3-state Potts model on the lattice of corner-sharing octahedra, with J₁, J₂, J₂′, J₃ and J₄′

The infinite lattice of corner-sharing octahedra consists of the integer points (x, y, z) with exactly one odd coordinate, with metric R² = x² + y² + z². Each site has one of 3 colours s, and H = Σ J δ(sᵢ, sⱼ), counting each pair once, with couplings labelled by symmetry class.

class | R² | example | pairs per site
1 | 2 | (1,0,0) to (0,1,0) | 4
2 | 4 | (0,1,0) to (2,1,0), ends share 2 class-1 neighbours | 2
2′ | 4 | (−1,0,0) to (1,0,0), ends share 4 class-1 neighbours | 1
3 | 6 | (2,1,0) to (0,0,1) | 8
4′ | 8 | (0,0,1) to (2,2,1), no site at its midpoint | 2

Bound the ground-state energy per site, E₀, for (J₁, J₂, J₂′, J₃, J₄′) = (−10, 6, 7, 3, −1), (3, 2, 2, 3, 2), (4, 2, 3, 3, 4) and (12, −10, 6, −11, 5).

With spatial averages P = ⟨δ(sᵢ, sⱼ)⟩, the energy per site is E = 4J₁P₁ + 2J₂P₂ + J₂′P₂′ + 8J₃P₃ + 2J₄′P₄′. An inequality that holds in every state of a small cluster can be averaged over all the cluster's symmetry images. That makes it a linear constraint on these moments in any configuration, periodic or not. Below, a, b, c, … are the values on a cluster's sites, in order, and brackets give the classes of their pairs. Each step adds a constraint that the last optimum violates, and minimizes E again. The steps were picked from a wider search, with the final certificate known.

For (−10, 6, 7, 3, −1), E = −40P₁ + 12P₂ + 7P₂′ + 24P₃ − 2P₄′. Term by term, E ≥ −42 at the moments (P₁, P₂, P₂′, P₃, P₄′) = (1, 0, 0, 0, 1).
On the triangle a (1,0,0), b (2,1,0), c (0,0,1) [ab, ac in class 1; bc in 3], weights −1, 1, 1 give ⟨Σ N²⟩ = 3 − 4P₁ + 2P₃ ≥ 1, or L₁ = 1 − 2P₁ + P₃ ≥ 0. Here N is the total weight of the sites of one colour, and 3 integers with a given sum have the least Σ N² when as equal as possible. It was −1 at the last optimum; now linear programming gives E ≥ −22 at (1/2, 0, 0, 0, 1).
On the right triangle a (1,0,0), b (0,0,1), c (2,2,1) [ab in 1; ac in 3; bc in 4′], weights 1, −1, 1 give ⟨Σ N²⟩ = 3 − 2P₁ + 2P₃ − 2P₄′ ≥ 1, or L₂ = 1 − P₁ + P₃ − P₄′ ≥ 0. It was −1/2; now E ≥ −21 at (1/2, 0, 0, 0, 1/2).
On the tetrahedron a (0,−1,0), b (1,0,0), c (0,1,0), d (2,0,1) [ab, bc, bd in 1; ac in 2′; ad, cd in 3], weights 1, −1, 1, 1 give ⟨Σ N²⟩ = 4 − 6P₁ + 2P₂′ + 4P₃ ≥ 1+1, or L₃ = 1 − 3P₁ + P₂′ + 2P₃ ≥ 0. It was −1/2; now E ≥ −18 at (1, 0, 0, 1, 1).
On (1,0,0), (0,1,0), (2,1,0) [ab, ac in 1; bc in 2], weights −1, 1, 1 give ⟨Σ N²⟩ = 3 − 4P₁ + 2P₂ ≥ 1, or L₄ = 1 − 2P₁ + P₂ ≥ 0. It was −1; now E ≥ −35/2 at (1/2, 0, 1/2, 0, 1/2).
On the tetrahedron a (2,1,0), b (0,0,1), c (0,2,1), d (2,1,2) [ad, bc in 2; ab, ac, bd, cd in 3], unit weights give ⟨Σ N²⟩ = 4 + 4P₂ + 8P₃ ≥ 4+1+1, or L₅ = −1 + 2P₂ + 4P₃ ≥ 0. It was −1; now E ≥ −187/12 at (7/12, 1/6, 5/12, 1/6, 7/12).
On the tetrahedron a (1,0,0), b (0,1,0), c (1,2,0), d (2,1,2) [ab, bc in 1; ac in 2; ad, cd in 3; bd in 4′], weights 1, −1, 1, 1 give ⟨Σ N²⟩ = 4 − 4P₁ + 2P₂ + 4P₃ − 2P₄′ ≥ 1+1, or L₆ = 1 − 2P₁ + P₂ + 2P₃ − P₄′ ≥ 0. It was −1/4; now E ≥ −181/12 at (7/12, 1/6, 5/12, 1/6, 1/3).
On a (1,0,0), b (0,1,0), c (2,1,0), d (1,2,0), e (1,0,2) [ab, ac, bd, cd in 1; ad, ae, bc in 2; be, ce in 3; de in 4′], weights −1, 1, 1, −1, 1 give ⟨Σ N²⟩ = 5 − 8P₁ + 2P₂ + 4P₃ − 2P₄′ ≥ 1, or L₇ = 2 − 4P₁ + P₂ + 2P₃ − P₄′ ≥ 0. It was −1/6; now E ≥ −15 at (1/2, 0, 0, 1/4, 1/2).
The certificate is E + 15 = (32/5)L₃ + (32/5)L₄ + (9/5)L₅ + 2L₇ + (3/5)P₂′, in which no term is negative. From above, a search of periodic cells suggests colour 1 where x + y − z ≡ 0 mod 3; colour 2 for 2; otherwise colour 3 (9-site cell). Per cell 18 of 36, 0 of 18, 0 of 9, 18 of 72 and 9 of 18 pairs are alike, which matches the optimum, so E₀ = −15.
Relative to the ordering energy (a uniformly random configuration’s energy minus this one’s), 1/3 + 15 = 46/3, the gap went 176%, 46%, 39%, 20%, 16%, 3.8%, 0.54%, 0, and dropping one constraint reopens it to 17% (L₃), 9.0% (L₄), 9.8% (L₅) or 0.54% (L₇). For general couplings the multipliers are (8J₃ + 8J₄′ − 4J₁ − 4J₂)/5 on L₃, (6J₂ + 8J₄′ − 4J₁ − 12J₃)/5 on L₄, (2J₁ + 2J₂ + 6J₃ + J₄′)/5 on L₅, −2J₄′ on L₇ and (4J₁ + 4J₂ + 5J₂′ − 8J₃ − 8J₄′)/5 on P₂′. Varying J₂ alone, the proof holds for 21/4 ≤ J₂ ≤ 14.

For (3, 2, 2, 3, 2), E = 12P₁ + 4P₂ + 2P₂′ + 24P₃ + 4P₄′. With L₁ to L₇, E ≥ 2 at (0, 1/2, 0, 0, 0).
On the tetrahedron a (1,0,0), b (1,2,0), c (0,0,1), d (2,1,2) [ac in 1; ab in 2; ad, bc, bd, cd in 3], unit weights give ⟨Σ N²⟩ = 4 + 2P₁ + 2P₂ + 8P₃ ≥ 4+1+1, or L₈ = −1 + P₁ + P₂ + 4P₃ ≥ 0. It was −1/2; now E ≥ 4 at (0, 1, 0, 0, 0).
On the tetrahedron a (1,0,0), b (0,1,0), c (0,0,1), d (2,2,1) [ab, ac, bc in 1; ad, bd in 3; cd in 4′], unit weights give ⟨Σ N²⟩ = 4 + 6P₁ + 4P₃ + 2P₄′ ≥ 4+1+1, or L₉ = −1 + 3P₁ + 2P₃ + P₄′ ≥ 0. It was −1; now E ≥ 20/3 at (1/3, 2/3, 0, 0, 0).
On the tetrahedron a (0,0,−1), b (2,1,0), c (1,2,0), d (0,0,1) [bc in 1; ad in 2′; ab, ac, bd, cd in 3], unit weights give ⟨Σ N²⟩ = 4 + 2P₁ + 2P₂′ + 8P₃ ≥ 4+1+1, or L₁₀ = −1 + P₁ + P₂′ + 4P₃ ≥ 0. It was −2/3; now E ≥ 15/2 at (1/4, 1/4, 1/4, 1/8, 0).
On the rectangle a (0,1,0), b (0,0,1), c (2,2,1), d (2,1,2) [ab, cd in 1; ac, bd in 3; ad, bc in 4′], unit weights give ⟨Σ N²⟩ = 4 + 4P₁ + 4P₃ + 4P₄′ ≥ 4+1+1, or L₁₁ = −1 + 2P₁ + 2P₃ + 2P₄′ ≥ 0. It was −1/4; now E ≥ 23/3 at (1/6, 1/6, 1/6, 1/6, 1/6).
On a (1,0,0), b (0,1,0), c (0,0,1), d (2,2,1), e (2,1,2) [ab, ac, bc, de in 1; ad, ae, bd, ce in 3; be, cd in 4′], unit weights give ⟨Σ N²⟩ = 5 + 8P₁ + 8P₃ + 4P₄′ ≥ 4+4+1, or L₁₂ = −1 + 2P₁ + 2P₃ + P₄′ ≥ 0. It was −1/6; now E ≥ 8 at (0, 0, 0, 1/4, 1/2).
On a (1,0,0), b (2,1,0), c (1,2,0), d (0,0,1), e (0,2,1), f (1,0,2), g (2,1,2) [ab, ad, bc, ce, df, fg in 1; ac, af, bg, de in 2; ae, ag, bd, be, bf, cd, cg, dg, ef, eg in 3; cf in 4′], unit weights give ⟨Σ N²⟩ = 7 + 12P₁ + 8P₂ + 20P₃ + 2P₄′ ≥ 9+4+4, or L₁₃ = −5 + 6P₁ + 4P₂ + 10P₃ + P₄′ ≥ 0. It was −2; now E ≥ 9 at (1/2, 1/2, 1/2, 0, 0).
On a (1,0,0), b (0,1,0), c (0,0,1), d (2,2,1), e (2,1,2), with [ab] for δ(a, b), add these lines, whose means follow the arrows:
  2[de] + [ab] + [ac] + [bc] → 5P₁
  2([ad] + [ae] + [bd] + [ce]) → 8P₃
  2([be] + [cd]) → 4P₄′
Over 3⁵ states the least sum is 3, so L₁₄ = −3 + 5P₁ + 8P₃ + 4P₄′ ≥ 0. It was −1/2; now E ≥ 28/3 at (1/3, 1/3, 0, 1/6, 0).
The certificate is E − 28/3 = 2L₁₀ + (1/3)L₁₂ + L₁₃ + (2/3)L₁₄. Take colour 1 where z ≡ 0 mod 3; colour 2 for 2; otherwise colour 3 (9-site cell). Per cell 12 of 36, 12 of 18, 6 of 9, 0 of 72 and 6 of 18 pairs are alike, and the moments are (1/3, 2/3, 2/3, 0, 1/3), so E₀ = 28/3.
Relative to the ordering energy, 46/3 − 28/3 = 6, the gap went 122%, 89%, 44%, 31%, 28%, 22%, 5.6%, 0, and dropping one constraint reopens it to 22% (L₁₀), 0.79% (L₁₂), 22% (L₁₃) or 5.6% (L₁₄). The simpler choice of colour 1 at (0,1,0); colour 2 at (1,0,0); otherwise colour 3, with periods (2,0,0), (0,2,0), (0,0,2) (3-site cell) has moments (0, 1, 1, 0, 1), so the certificate's nonzero term is L₁₄ = 1, and it lies (2/3)·1 = 2/3 above the lower bound.

For (4, 2, 3, 3, 4), E = 16P₁ + 4P₂ + 3P₂′ + 24P₃ + 8P₄′. With L₁ to L₁₄, E ≥ 32/3 at (1/3, 1/3, 0, 1/6, 0).
On the tetrahedron a (2,0,−1), b (0,−1,0), c (0,1,0), d (2,0,1) [ad, bc in 2′; ab, ac, bd, cd in 3], unit weights give ⟨Σ N²⟩ = 4 + 4P₂′ + 8P₃ ≥ 4+1+1, or L₁₅ = −1 + 2P₂′ + 4P₃ ≥ 0. It was −1/3; now E ≥ 11 at (1/4, 1/4, 0, 1/4, 0).
On a (1,0,0), b (0,1,0), c (2,1,0), d (0,0,1), e (2,2,1), f (0,1,2), g (2,1,2), k (1,2,2) [ab, ac, ad, bd, ce, df, eg, ek, fk, gk in 1; bc, bf, cg, fg in 2; ae, af, ag, be, bk, cd, ck, dg, dk, ef in 3; ak, bg, cf, de in 4′], unit weights give ⟨Σ N²⟩ = 8 + 20P₁ + 8P₂ + 20P₃ + 8P₄′ ≥ 9+9+4, or L₁₆ = −7 + 10P₁ + 4P₂ + 10P₃ + 4P₄′ ≥ 0. It was −1; now E ≥ 71/6 at (1/3, 1/2, 1/6, 1/6, 0).
The certificate is E − 71/6 = (4/3)L₁₂ + (2/3)L₁₄ + (3/2)L₁₅ + L₁₆. Take colour 1 at (1,0,0), (1,2,0), (0,0,1), (2,0,1); colour 2 at (3,0,0), (0,3,0), (1,0,2), (0,1,2); otherwise colour 3, with periods (2,2,2), (2,−2,2), (−2,2,2) (12-site cell). Per cell 12 of 48, 12 of 24, 0 of 12, 24 of 96 and 0 of 24 pairs are alike, and the moments are (1/4, 1/2, 0, 1/4, 0), so 71/6 ≤ E₀ ≤ 12. The gap, (2/3)·(1/4) = 1/6, comes from L₁₄ = 1/4. The search did not close it.
Relative to the ordering energy, 55/3 − 12 = 19/3, the gap went 21%, 16%, 2.6%, and dropping one constraint widens it to 5.6% (L₁₂), 7.9% (L₁₄), 11% (L₁₅) or 16% (L₁₆). The simpler choice of colour 1 where z ≡ 0 mod 3; colour 2 for 2; otherwise colour 3 (9-site cell) has moments (1/3, 2/3, 2/3, 0, 1/3), so the certificate's nonzero terms are L₁₅ = 1/3 and L₁₆ = 1/3, and it lies (3/2)·(1/3) + 1/3 = 5/6 above the lower bound.

For (12, −10, 6, −11, 5), E = 48P₁ − 20P₂ + 6P₂′ − 88P₃ + 10P₄′. With L₁ to L₁₆, E ≥ −108 at (0, 1, 0, 1, 0).
On (2,1,0), (1,2,0), (0,0,1) [ab in 1; ac, bc in 3], weights 1, 1, −1 give ⟨Σ N²⟩ = 3 + 2P₁ − 4P₃ ≥ 1, or L₁₇ = 1 + P₁ − 2P₃ ≥ 0. It was −1; now E ≥ −64 at (0, 1, 0, 1/2, 0).
On (1,0,0), (1,2,0), (1,0,2) [ab, ac in 2; bc in 4′], weights −1, 1, 1 give ⟨Σ N²⟩ = 3 − 4P₂ + 2P₄′ ≥ 1, or L₁₈ = 1 − 2P₂ + P₄′ ≥ 0. It was −1; now E ≥ −54 at (0, 1, 0, 1/2, 1).
On the tetrahedron a (−1,0,0), b (1,0,0), c (0,0,1), d (0,2,1) [ac, bc in 1; cd in 2; ab in 2′; ad, bd in 3], weights 1, 1, 1, −1 give ⟨Σ N²⟩ = 4 + 4P₁ − 2P₂ + 2P₂′ − 4P₃ ≥ 1+1, or L₁₉ = 1 + 2P₁ − P₂ + P₂′ − 2P₃ ≥ 0. It was −1; now E ≥ −52 at (1/2, 1/2, 0, 3/4, 0).
On (−1,0,0), (1,0,0), (0,2,1) [ab in 2′; ac, bc in 3], weights 1, 1, −1 give ⟨Σ N²⟩ = 3 + 2P₂′ − 4P₃ ≥ 1, or L₂₀ = 1 + P₂′ − 2P₃ ≥ 0. It was −1/2; now E ≥ −103/2 at (1/4, 1/2, 1/4, 5/8, 0).
On a (0,0,−1), b (1,0,0), c (2,1,0), d (1,2,0), e (0,0,1) [ab, bc, be, cd in 1; bd in 2; ae in 2′; ac, ad, ce, de in 3], weights 1, 1, −1, −1, 1 give ⟨Σ N²⟩ = 5 + 4P₁ − 2P₂ + 2P₂′ − 8P₃ ≥ 1, or L₂₁ = 2 + 2P₁ − P₂ + P₂′ − 4P₃ ≥ 0. It was −1/4; now E ≥ −51 at (0, 1/2, 1/2, 1/2, 0).
On a (0,−1,0), b (−1,0,0), c (1,0,0), d (0,1,0), e (0,0,1) [ab, ac, ae, bd, be, cd, ce, de in 1; ad, bc in 2′], unit weights give ⟨Σ N²⟩ = 5 + 16P₁ + 4P₂′ ≥ 4+4+1, or L₂₂ = −1 + 4P₁ + P₂′ ≥ 0. It was −1/2; now E ≥ −101/2 at (1/8, 1/2, 1/2, 9/16, 0).
On a (1,0,0), b (0,1,0), c (0,−2,1), d (−2,0,1), e (0,0,1) [ab, ae, be in 1; ce, de in 2; ac, bd in 3; cd in 4′; ad, bc in a further class 5, with R² = 10], weights 1, 1, −1, −1, 1 give ⟨Σ N²⟩ = 5 + 6P₁ − 4P₂ − 4P₃ + 2P₄′ − 4P₅ ≥ 1, or 2 + 3P₁ − 2P₂ − 2P₃ + P₄′ − 2P₅ ≥ 0. On a (2,0,−1), b (0,−1,0), c (0,1,0), d (1,2,0), e (2,0,1) [cd in 1; ae, bc in 2′; ab, ac, ad, be, ce, de in 3; bd in 5], weights −1, 1, 1, 1, −1 give ⟨Σ N²⟩ = 5 + 2P₁ + 4P₂′ − 12P₃ + 2P₅ ≥ 1, or 2 + P₁ + 2P₂′ − 6P₃ + P₅ ≥ 0. Adding these two with weights 1 and 2 cancels P₅ and leaves L₂₃ = 6 + 5P₁ − 2P₂ + 4P₂′ − 14P₃ + P₄′ ≥ 0. It was −1/4; now E ≥ −452/9 at (1/9, 5/9, 5/9, 5/9, 1/9).
On a (1,0,0), b (0,1,0), c (2,1,0), d (1,2,0), e (0,0,1), f (2,0,1), g (0,2,1), k (1,0,2), l (0,1,2), add:
  6([ab] + [ae] + [be] + [cd] + [fk] + [gl]) + 3([ac] + [af] + [bd] + [bg] + [ek] + [el]) + [cf] + [dg] + [kl] → 57P₁
  −9([ad] + [ak] + [bc] + [bl] + [ef] + [eg]) → −54P₂
  −2([cg] + [ck] + [df] + [dl] + [fl] + [gk]) − 8([ag] + [al] + [bf] + [bk] + [ce] + [de]) → −60P₃
  9([cl] + [dk] + [fg]) → 27P₄′
Over 3⁹ states the least sum is −48, so L₂₄ = 16 + 19P₁ − 18P₂ − 20P₃ + 9P₄′ ≥ 0. It was −2; now E ≥ −146/3 at (1/3, 2/3, 2/3, 2/3, 1/3).
The certificate is E + 146/3 = (463/18)L₁₇ + (3/2)L₁₈ + (3/2)L₂₃ + (7/9)L₂₄. Take colour 1 where 2x + z ≡ 0, 3 mod 4; otherwise colour 2 (6-site cell). Per cell 8 of 24, 8 of 12, 4 of 6, 32 of 48 and 4 of 12 pairs are alike, which matches the optimum, so E₀ = −146/3.
Relative to the ordering energy, −44/3 + 146/3 = 34, the gap went 175%, 45%, 16%, 9.8%, 8.3%, 6.9%, 5.4%, 4.6%, 0, and dropping one constraint reopens it to 27% (L₁₇), 2.0% (L₁₈), 2.9% (L₂₃) or 4.6% (L₂₄). The simpler choice of colour 1 everywhere has moments (1, 1, 1, 1, 1), so the certificate's nonzero term is L₂₄ = 6, and it lies (7/9)·6 = 14/3 above the lower bound.

The searches whose results were kept took 0.5 s.